Moment hierarchy for a compass-type model on the Cairo pentagonal lattice, K = (−1, −1, −1)

Spins 1/2 with Pauli matrices σ = (X, Y, Z) sit on the infinite Cairo pentagonal lattice (the dual of the tiling 3².4.3.4). Its 2D cell has six sites (A1, A2, B1 to B4), and B3(0,−1) is B3 shifted by (0,−1) cells. Each cell's ten bonds form three symmetry classes:
class 1, K₁ = −1: x-bonds A1–B1, A1–B2, A2–B3(0,−1), A2–B4 (making three-site paths)
class 2, K₂ = −1: y-bonds A1–B3, A1–B4(−1,0); z-bonds A2–B1(1,−1), A2–B2 (making three-site paths)
class 3, K₃ = −1: x-bonds B1–B2(0,1), B3–B4 (making dimers)
H = Σ K σᵞᵢσᵞⱼ counts each bond once. Here γ is the bond's own axis. Bound the ground-state energy per site, e.

Bounds and proved ranges are rounded outwards (lower ends down, upper ends up). Gaps and percentages come from the printed numbers.

Let k₁, k₂, k₃ be the means of ⟨σᵞσᵞ⟩ over each class. Then e = −(2/3)k₁ − (2/3)k₂ − (1/3)k₃. A symmetry that permutes the bonds' axes permutes X, Y and Z with them, by a rotation that includes time reversal if the permutation is odd. Squares give a first bound. Products are symmetrized, so that anticommuting strings cancel, and a string outside H is bounded by ±1.
Call A1 site 0 and B1, B2, B3, B4(−1,0) sites 1 to 4, with T₁ = X₀X₁+X₀X₂ and T₂ = Y₀Y₃+Y₀Y₄. For V = −2.4 + T₁ + 0.7 T₂,
  0 ≤ V² = 5.76 − 4.8 T₁ − 3.36 T₂ + T₁² + 1.4 T₁T₂ + 0.49 T₂².
On average T₁ = 2k₁, T₂ = 2k₂, T₁² ≤ 4, T₁T₂ = 0 and T₂² ≤ 4, so −9.6 k₁ − 6.72 k₂ ≥ −11.72.
Call B1 site 0 and A1, A2(−1,1), B2(0,1) sites 1 to 3, with T₁ = X₀X₁, T₂ = Z₀Z₂ and T₃ = X₀X₃. For V = −1.8 + 0.6 T₁ + T₂ + 0.9 T₃,
  0 ≤ V² = 3.24 − 2.16 T₁ − 3.6 T₂ − 3.24 T₃ + 0.36 T₁² + 1.2 T₁T₂ + 1.08 T₁T₃ + T₂² + 1.8 T₂T₃ + 0.81 T₃².
On average T₁ = k₁, T₂ = k₂, T₃ = k₃, T₁² = 1, T₁T₂ = 0, T₁T₃ ≤ 1, T₂² = 1, T₂T₃ = 0 and T₃² = 1, so −2.16 k₁ − 3.6 k₂ − 3.24 k₃ ≥ −6.49.
Multiplying by 0.04409 and 0.1029 and adding gives e ≥ −1.18456 + R, with the remainder R = −0.02114 k₁ + 0.00006 k₂ + 0.00007 k₃ (rounded away from zero). Since k₁ ≤ 1, k₂ ≥ −1 and k₃ ≥ −1, R ≥ −0.02127. So e ≥ −1.2059.

Any state bounds e from above. These repeat a unit along the given cell vectors, perhaps with commuting or disjoint gates on top, so that interval arithmetic can evaluate them on the infinite lattice.
optimized unit | repeated by | e ≤
six unentangled spins | (1,0) (0,1) | −1 + 10⁻⁶
six spins with 10 commuting gates exp(−iθSᶻSᶻ), one a bond, in local axes | (1,0) (0,1) | −1.0843
one 16-site and one 2-site cluster | (1,1) (1,−2) | −1.0634
one 12-site cluster joined by three 4-site gates | (2,0) (0,1) | −1.0854

The matrix ⟨P†Q⟩ over any list of operators is positive semidefinite in every state. A ground state averaged over symmetries keeps its energy, so entries can be equated under translations and 4 point operations, and many vanish or coincide by spin symmetries and time reversal. Optimizing over the remaining entries, or moments, is a semidefinite program, whose dual certificate is verified in interval arithmetic. Lists are centred on A1 and B1, with 1 included, and reach is the sum of an operator's sites' distances from the centre, in bonds. For example, with A1, B1, B3, B2 as sites 0 to 3, the matrix's real part includes
P \ Q | X₀ | X₁ | X₃ | iZ₀Y₂
X₀ | 1 | k₁ | k₁ | k₂
X₁ | k₁ | 1 | ⟨X₁X₃⟩ | 0
X₃ | k₁ | ⟨X₁X₃⟩ | 1 | 0
iZ₀Y₂ | k₂ | 0 | 0 | 1

rung | operators added (how many at each centre) | moments | e ≥ | relative gap to −1.0854 | uncertified k₁, k₂, k₃ | seconds
1 | X, Y, Z to reach 1 (15+12); H's own bond strings to reach 1 (4+3) | 6 | −1.2019 | 11% | 0.83, 0.55, 0.83 | <0.1
2 | X, Y, Z to reach 8 (435+429); H's own bond strings to reach 11 (116+113) | 608 | −1.2019 | 11% | 0.83, 0.55, 0.83 | 0.6
3 | other Pauli strings on bonds to reach 12 (992+992) | 679 | −1.1127 | 2.5% | 0.86, 0.36, 0.89 | 0.7
4 | products of spins two steps apart to reach 4 (342+324) | 1204 | −1.1037 | 1.7% | 0.86, 0.34, 0.91 | 2
5 | three-spin products to reach 3 (378+297) | 1384 | −1.0903 | 0.45% | 0.88, 0.29, 0.92 | 3
6 | H's own bond strings to reach 16 (220+215); other Pauli strings on bonds to reach 16 (1760+1720); products of spins two steps apart to reach 15 (4230+4167); three-spin products to reach 15 (5994+5697) | 6810 | −1.0890 | 0.33% | 0.89, 0.29, 0.92 | 220
Three-spin products live on connected triples.

Starting from rung 5's −1.0903, each group of operators is either dropped or extended by one shell, and the extensions' gains were used to choose rung 6:
operators | e ≥ if dropped | next reach (how many) | moments | e ≥ if extended
X, Y, Z | −1.0906 | not run | – | –
H's own bond strings | −1.0921 | 12 (124+124) | 1451 | −1.0902
other Pauli strings on bonds | −1.0906 | 13 (1280+1248) | 1402 | −1.0903
products of spins two steps apart | −1.0914 | 5 (522+486) | 1471 | −1.0900
three-spin products | −1.1037 | 5 (702+648) | 1836 | −1.0898
Dropping three-spin products costs most, 0.0134 or 273% of that rung's gap. Of the extensions that were run, that of three-spin products gains most, 0.0005 or 10% of that rung's gap. Adding other Pauli strings on bonds gained 0.0892 at first, but only 0.0003 of that is lost by dropping them now.

Rung 6 raises the −1.2059 worked out above to −1.0890, with a separate certificate that isn't printed. So −1.0890 ≤ e ≤ −1.0854, which is 0.0854 to 0.0890 below the unentangled state's −1. Diagonalizing 12 sites with periods (1,0) (0,2) gives an uncertified −1.0888. Minimizing and maximizing a mean under rung 5 and e ≤ −1.0854 bounds it too.
symmetry-averaged mean | rung 6, uncertified | best trial state | proved range
k₁ | 0.887 | 0.900 | 0.821 to 0.932
k₂ | 0.287 | 0.263 | 0.220 to 0.373
k₃ | 0.919 | 0.930 | 0.862 to 0.953

At other values of K₃, rung 5 and a state with commuting gates, its repeating unit and angles chosen afresh for each row, give these bounds, beside the rung's uncertified means:
K₃ | e ≥ | e ≤ | relative gap | k₁ | k₂ | k₃
−1.75 | −1.3238 | −1.3206 | 0.24% | 0.92 | 0.23 | 0.95
−1.5 | −1.2451 | −1.2413 | 0.31% | 0.91 | 0.25 | 0.94
−1.25 | −1.1672 | −1.1625 | 0.40% | 0.90 | 0.27 | 0.93
−0.75 | −1.0148 | −1.0069 | 0.78% | 0.86 | 0.33 | 0.89
−0.5 | −0.9417 | −0.9303 | 1.2% | 0.83 | 0.37 | 0.86
0 | −0.8243 | −0.7813 | 5.5% | 0.62 | 0.62 | 0.00